Stretching zero-point energy of HAlF

Consider the 2 bonds of HAlF, leaving out all other motion: 1 is Al–F (1.662 Å, a = 1.86 Å⁻¹); 2 is Al–H (1.604 Å, a = 1.49 Å⁻¹). With Δrᵢ a bond's extension and aᵢ its Morse parameter, let xᵢ = aᵢΔrᵢ ∈ ℝ, pᵢ = −i∂/∂xᵢ and yᵢ = 1 − exp(−xᵢ). Wilson's kinetic matrix and B3LYP/def2-TZVPP force constants, rounded and without couplings under 0.4%, give symmetric matrices g and f. In cm⁻¹, H = p·gp + y·fy, with

p·gp = 5.23p₁² + 38.5p₂² − 1.5p₁p₂,
y·fy = 30800y₁² + 20500y₂² + 710y₁y₂.

Bound its lowest eigenvalue E. All claims are about this model, not about experiment.

Bounds, including any figure marked "at least" or "at most", are rounded outwards (lower ones down, upper ones up); within lower bounds, ε and d·η/2 are rounded up, and the bonds' energies down, while the full N is shrunk slightly. The percentages below come from the printed numbers.

Uncoupled, each bond would be a Morse oscillator with energy √(gᵢᵢfᵢᵢ) − gᵢᵢ/4, in all 400.0452 + 878.7724 = 1278.8176. Since |2gᵢⱼpᵢpⱼ| ≤ ε(gᵢᵢpᵢ² + gⱼⱼpⱼ²) for ε = |gᵢⱼ|/√(gᵢᵢgⱼⱼ), and likewise for f, paying for the cross terms leaves the shares (0.947, 0.947) of the gᵢᵢ and (0.985, 0.985) of the fᵢᵢ. So E ≥ 386.39 + 848.91 = 1235.3, and with one quantum in bond 1 the next level is at least 2000.66.

Completing a square with any vector field F(x) gives p·gp ≥ div F − F·g⁻¹F. Take F = N(y − η) for a matrix N with diagonal d, so that div F = Σdᵢ(1 − yᵢ), and put η = f⁻¹d/2. What remains is a quadratic form, and

E ≥ tr N − d·η/2 whenever f − Nᵀg⁻¹N ⪰ 0.

For N = diag(389.5, 876.3) that matrix has the pivots 1710, 4.07, and E ≥ 1265.8 − 10.51. The choice N = √(gf) makes the matrix vanish. Its trace is half the sum of the harmonic frequencies 801.5, 1776.7, which before their rounding is at least 1289.1295. It has d = (400.93, 888.20) and η = (0.00626, 0.0216), whose unrounded values give d·η/2 ≤ 10.8276. A rounded version that passes the test exactly is N = [400.92, −10.49; −7.32, 888.2], which gives 1278.292.

From above, take the product of exp(−bᵢ(1 − mᵢ)xᵢ + bᵢyᵢ), with b = (76.74, 23.08) and means ⟨y⟩ = m = (0.00627, 0.0216). Its energy is 634.110 (kinetic) + 633.934 (variances) + 10.871 (m·fm). Ritz's method multiplies it by polynomials in y. Each distance below is to the best opposite bound, 1278.304479 or 1278.304481, relative to the anharmonic correction 10.8276.

method | bound | distance | time
N diagonal | ≥ 1255.29 | 213% | 20 ms
N full (4 entries) | ≥ 1278.3019 | 0.024% | <1 ms
degree 0 (1 function) | ≤ 1278.92 | 5.7% | 10 ms
degree 2 (6 functions) | ≤ 1278.3128 | 0.077% | 10 ms
degree 4 (15 functions) | ≤ 1278.304504 | 0.00023% | 10 ms
degree 6 (28 functions) | ≤ 1278.304481 | 1.8×10⁻⁵% | 20 ms

Temple's inequality, with the variance 0.001250 at degree 6 and the next level's bound 2000.66, gives E ≥ 1278.304479. That beats the full N. So 1278.304479 ≤ E ≤ 1278.304481 for HAlF, and the uncoupled value is too high by at least 0.51.

Relative to the diagonal, bonds 1 and 2 are coupled by −0.053 in g and 0.014 in f, and their y's have correlation −0.031 in the Ritz state. Ignoring it costs at most 24 from below (N diagonal) and at most 0.62 from above (a product).

For other masses, recalculate the full N, and the Ritz value at degree 6 with b and m adapted to the new g. A deuteron on bond 2 makes g₂₂ = 19.95 and 1033.7031 ≤ E ≤ 1033.7065.

Gaps and ratios use the printed bounds unless stated. Intermediate decimals and uncertified values are each rounded from full precision. The final lower bound is from Temple's inequality. The rounded N that is printed proves less.